Exactly solvable pieces for the spin-5/2 Heisenberg model on a six-coordinated tetragonal net, J = (1/2, −1, 1/3)

Spins 5/2 sit on an infinite six-coordinated tetragonal net. Its 3D cell has four sites (A1 to A4), and A4(0,0,1) is A4 shifted by (0,0,1) cells. Each cell's twelve bonds form three symmetry classes:
class 1, J₁ = 1/2: A1–A4, A1–A4(0,0,1), A2–A3, A2–A3(0,0,1) (making chains)
class 2, J₂ = −1: A1–A2, A1–A3(−1,0,1), A2–A4(0,−1,0), A3–A4(1,−1,0) (making chains)
class 3, J₃ = 1/3: A1–A1(1,0,0), A2–A2(0,1,0), A3–A3(0,1,0), A4–A4(1,0,0) (making chains)
H = Σ J Sᵢ·Sⱼ counts each bond once, with ħ = 1. Bound the ground-state energy per site, e.

Decimal bounds are rounded outwards (lower ones down, upper ones up). Gaps and percentages come from the printed numbers.

Let cₖ be the mean of ⟨S·S⟩ over class k. The classes have 1, 1 and 1 bonds per site, so e = (1/2)c₁ − c₂ + (1/3)c₃. An operator inequality on a small piece, averaged over its symmetry copies, constrains c₁, c₂ and c₃ in any state. Minimizing e under such constraints gives a lower bound. A piece's sites are numbered as listed, and a sum of spins shares its letter with its quantum number.

Single bonds allow −35/4 ≤ c₁, c₂, c₃ ≤ 25/4, so e ≥ −325/24, with the optimum c = (−35/4, 25/4, −35/4).

Stars.
(a) On the three-arm star {A1, A4, A1(1,0,0), A4(0,0,1)}, K = S₂+S₃+S₄ and T = S₁+K give S₁·K = (1/2)T(T+1) − (1/2)K(K+1) − 35/8, with minimum −85/4 at (K, T) = (15/2, 5) (next −75/4 at (13/2, 4), then −65/4 at (11/2, 3)). Its bonds 1–2, 1–4 (class 1) and 1–3 (class 3) give 2c₁ + c₃ ≥ −85/4, which the last optimum's −105/4 violates.
(b) On the four-arm star {A1, A4, A1(1,0,0), A1(−1,0,0), A4(0,0,1)}, K = S₂+S₃+S₄+S₅ and T = S₁+K give S₁·K = (1/2)T(T+1) − (1/2)K(K+1) − 35/8, with minimum −55/2 at (K, T) = (10, 15/2) (next −25 at (9, 13/2), then −45/2 at (8, 11/2)). Its bonds 1–2, 1–5 (class 1) and 1–3, 1–4 (class 3) give 2c₁ + 2c₃ ≥ −55/2, which the last optimum's −35 violates.
By c₂ ≤ 25/4, (a) and (b), e = (−c₂) + (1/6)(2c₁ + c₃) + (1/12)(2c₁ + 2c₃) ≥ −25/4 − 85/24 − 55/24 = −145/12, now at c = (−15/2, 25/4, −25/4).

Complete multipartite pieces.
(c) On the square {A1, A4(1,0,0), A4, A1(1,0,0)} (opposite corners first), K = S₁+S₂, L = S₃+S₄ and T = K+L give K·L = (1/2)T(T+1) − (1/2)L(L+1) − (1/2)K(K+1), with minimum −30 at (K, L, T) = (5, 5, 0) (next −29 at (5, 5, 1)). Its bonds 1–3, 2–4 (class 1) and 1–4, 2–3 (class 3) give 2c₁ + 2c₃ ≥ −30, which the last optimum's −55/2 satisfies.
They gain nothing, as c = (−15/2, 25/4, −25/4) still satisfies both inequalities kept for these pieces. The other is c₁ + 2c₂ + c₃ ≥ −30, from equal weights on the square {A1, A2(−1,0,0), A1(−1,0,0), A3(−1,0,1)} (opposite corners first).

Trial states give upper bounds.
Put A3 and A4 down and A1 and A2 up, reversing with each step along the first or second axis. Then 4 of 4, 0 of 4 and 4 of 4 bonds are antiparallel, so c = (−25/4, 25/4, −25/4) and e ≤ −275/24 < −11.4583.
On each antiparallel bond, with i up and j down, now apply exp(−2iθ SˣᵢSʸⱼ), and write s = sin θ, u = cos θ. These gates commute, and a partner of spin S shortens a site's mean spin by u^(2S). Summing 2S over a site's partners gives m = 20. With g = uᵐ⁻¹, a gated bond's ⟨S·S⟩ is multiplied by gᵢgⱼ + s(gᵢ + gⱼ), and any other's by u^(2S) for each partner that its ends don't share:
  c₁ = −(25/4)u³⁸ − (25/2)su¹⁹
  c₂ = (25/4)u⁴⁰
  c₃ = −(25/4)u³⁸ − (25/2)su¹⁹
At s = 0.02, c ≈ (−6.4517, 6.2002, −6.4517) and e ≤ −11.5766.

Each row keeps the pieces above it, except in the last column. Gaps run from the exact fractions above to the −11.5766 of the gated state, relative to its magnitude.
pieces added | inequalities kept for these pieces (the strongest for each left side) | e ≥ | gap | e ≥ from these and single bonds
single bonds | 6 | −13.5417 | 17% | −13.5417
stars | 16 | −12.0834 | 4.4% | −12.0834
complete multipartite pieces | 2 | −12.0834 | 4.4% | −12.7084
The last column also rests on:
  for complete multipartite pieces, e = (1/6)c₁ + (−c₂) + (1/6)(2c₁ + 2c₃) ≥ −35/24 − 25/4 − 5 = −305/24
Of the inequalities kept in all rows together, 14 aren't printed above, as no bound in the table needs them.

So −12.0834 ≤ e ≤ −11.5766. The gated state leaves slack 0.0498 in c₂ ≤ 25/4, 1.8949 in (a) and 1.6932 in (b). Multiplied by 1, 1/6 and 1/12, that is 10%, 62% and 28% of the gap of 0.5068. With e ≤ −11.5766, single bonds and the lettered inequalities force c₁ ≤ −4.819; c₂ ≥ 5.743; c₃ ≤ −2.854.

Varying J₁ alone also uses:
  2c₁ ≥ −15, from equal weights on the two-arm star {A1, A4, A4(0,0,1)}
  2c₃ ≥ −15, from equal weights on the two-arm star {A1, A1(1,0,0), A1(−1,0,0)}
The bound is then a broken line:
J₁ | optimal c | e ≥
0 to 1/3 | (−25/4, 25/4, −15/2) | −35/4 − (25/4)J₁
1/3 to 2 | (−15/2, 25/4, −25/4) | −25/3 − (15/2)J₁